Partition function of an Ising antiferromagnet on a sawtooth ring of 5 triangles

Spins σ = ±1 on sites a to j have H = −ΣJσσ′ over 15 bonds.
J = −1: ab, ac, ai, aj, bc, cd, ce, de, eg, gh, gi, hi, ij
J = −2: ef, fg
Bound ln Z at kT = 2.

Bounds are rounded outwards (lower ones down, upper ones up), and the gaps between them come from the printed numbers.

As a trial state, keep only the tree ac, ai, aj, bc, ce, de, ef, fg, hi. Correlations multiply along it, with t₁ = tanh(1/2) = 0.4621 and t₂ = tanh(1) = 0.7616, so the other bonds' J⟨σσ⟩ are: ab via c, −t₁²; cd via e, −t₁²; eg via f, −t₂²; gh via fecai, −t₁⁴t₂²; gi via feca, t₁³t₂²; ij via a, −t₁². Gibbs–Bogoliubov adds (−3t₁² − t₂² + t₁³t₂² − t₁⁴t₂²)/T to 10 ln 2 + 7 ln cosh(1/2) + 2 ln cosh(1), so ln Z ≥ 8.044. Retuning the tree's correlations gives 8.183, with fg moving most, to −0.61.

If a random tree contains each bond with probability ρ, then H is the mean of tree models with couplings J/ρ, and convexity bounds ln Z from above. With the two trees
ai, aj, bc, cd, ce, ef, fg, gi, hi
ab, ac, ai, cd, de, eg, fg, gh, ij
equally likely, ln Z ≤ 10 ln 2 + (13/2) ln cosh(1) + 2 ln cosh(1/2) + (1/2) ln cosh(2) ≤ 10.654. Weighting all spanning trees by Π|J| makes ρ = |J| times the effective resistance: 8/19 on eg; 10/19 on ac, ai, ce, gi; 12/19 on ab, aj, bc, cd, de, gh, hi, ij; 27/38 on ef, fg. That gives 10.551.

Any n sites can hold Σρ ≤ n − 1, and within that limit the best ρ evens out |J|/ρ. Taking the densest part each time, and then contracting it, gives ef, eg, fg, with Σ|J| = 5 for two tree bonds; then the rest, with Σ|J| = 12 for seven tree bonds. So ln Z ≤ 10 ln 2 + 2 ln cosh(5/4) + 7 ln cosh(6/7) ≤ 10.511, whatever the signs.

Splitting Z by the relative signs of some spins merges them into one, which feels the sum of their fields. Each line bounds one branch's ln Z with its own best ρ, after any constant ΣJσσ′/T among the merged spins.
e = f: field −c − d − 3g; −1 + 9 ln 2 + ln cosh(3/2) + 7 ln cosh(6/7) ≤ 8.4009
e = −f: field −c − d + g; 1 + 9 ln 2 + 8 ln cosh(13/16) ≤ 9.6312
e = f = d: field −2c − 3g; −3/2 + 8 ln 2 + ln cosh(3/2) + ln cosh(1) + 5 ln cosh(9/10) ≤ 7.1336
e = f = −d: field −3g; −1/2 + 8 ln 2 + ln cosh(3/2) + 6 ln cosh(3/4) ≤ 7.4503
e = −f = d: field −2c + g; 1/2 + 8 ln 2 + ln cosh(1) + 6 ln cosh(5/6) ≤ 8.3582
e = −f = −d: field g; 3/2 + 8 ln 2 + 6 ln cosh(3/4) + ln cosh(1/2) ≤ 8.7149
e = f = d = h: field −2c − 4g − i; −3/2 + 7 ln 2 + ln cosh(2) + 5 ln cosh(1) ≤ 6.8460
e = f = d = −h: field −2c − 2g + i; −3/2 + 7 ln 2 + 6 ln cosh(1) ≤ 5.9548
e = f = −d = h: field −4g − i; −1/2 + 7 ln 2 + ln cosh(2) + ln cosh(1) + 4 ln cosh(3/4) ≤ 7.1439
e = f = −d = −h: field −2g + i; −1/2 + 7 ln 2 + 2 ln cosh(1) + 4 ln cosh(3/4) ≤ 6.2527
e = −f = d = h: field −2c − i; 1/2 + 7 ln 2 + ln cosh(1) + 4 ln cosh(7/8) + ln cosh(1/2) ≤ 7.2743
e = −f = d = −h: field −2c + 2g + i; 1/2 + 7 ln 2 + 6 ln cosh(1) ≤ 7.9548
e = −f = −d = h: field −i; 3/2 + 7 ln 2 + 4 ln cosh(3/4) + 2 ln cosh(1/2) ≤ 7.6254
e = −f = −d = −h: field 2g + i; 3/2 + 7 ln 2 + 2 ln cosh(1) + 4 ln cosh(3/4) ≤ 8.2527
The table sums Z over these branches and those of further splits, giving each its own retuned tree for the lower bound. The spins are picked greedily for the upper bound, in an untimed search. Gaps are relative to ln Z − 10 ln 2, which by enumeration is 1.703.
spins merged | ln Z ≥ | ln Z ≤ | gap | time
ef | 8.225 | 9.888 | 98% | 0.1 s
efd | 8.342 | 9.498 | 68% | 0.1 s
efdh | 8.420 | 9.495 | 63% | 0.2 s
efdhg | 8.450 | 9.193 | 44% | 0.4 s
efdhga | 8.492 | 9.175 | 40% | 0.7 s
efdhgab | 8.563 | 8.904 | 20% | 1 s

Of five rings of 3 bonds, all are frustrated. Enumeration gives the levels −7 (×82), −5 (×160), −3 (×104), −1 (×224), … and ln Z = 8.634. Bethe's choice ρ = 1 gives 9.361, which the bounds already show to be too high. At other temperatures, without branching, ln Z is bounded as follows.
T | tree ≥ | exact | reweighted ≤
8 | 7.03 | 7.08 | 7.19
4 | 7.30 | 7.46 | 7.93
1 | 10.68 | 11.67 | 17.94
1/2 | 17.46 | 18.44 | 34.71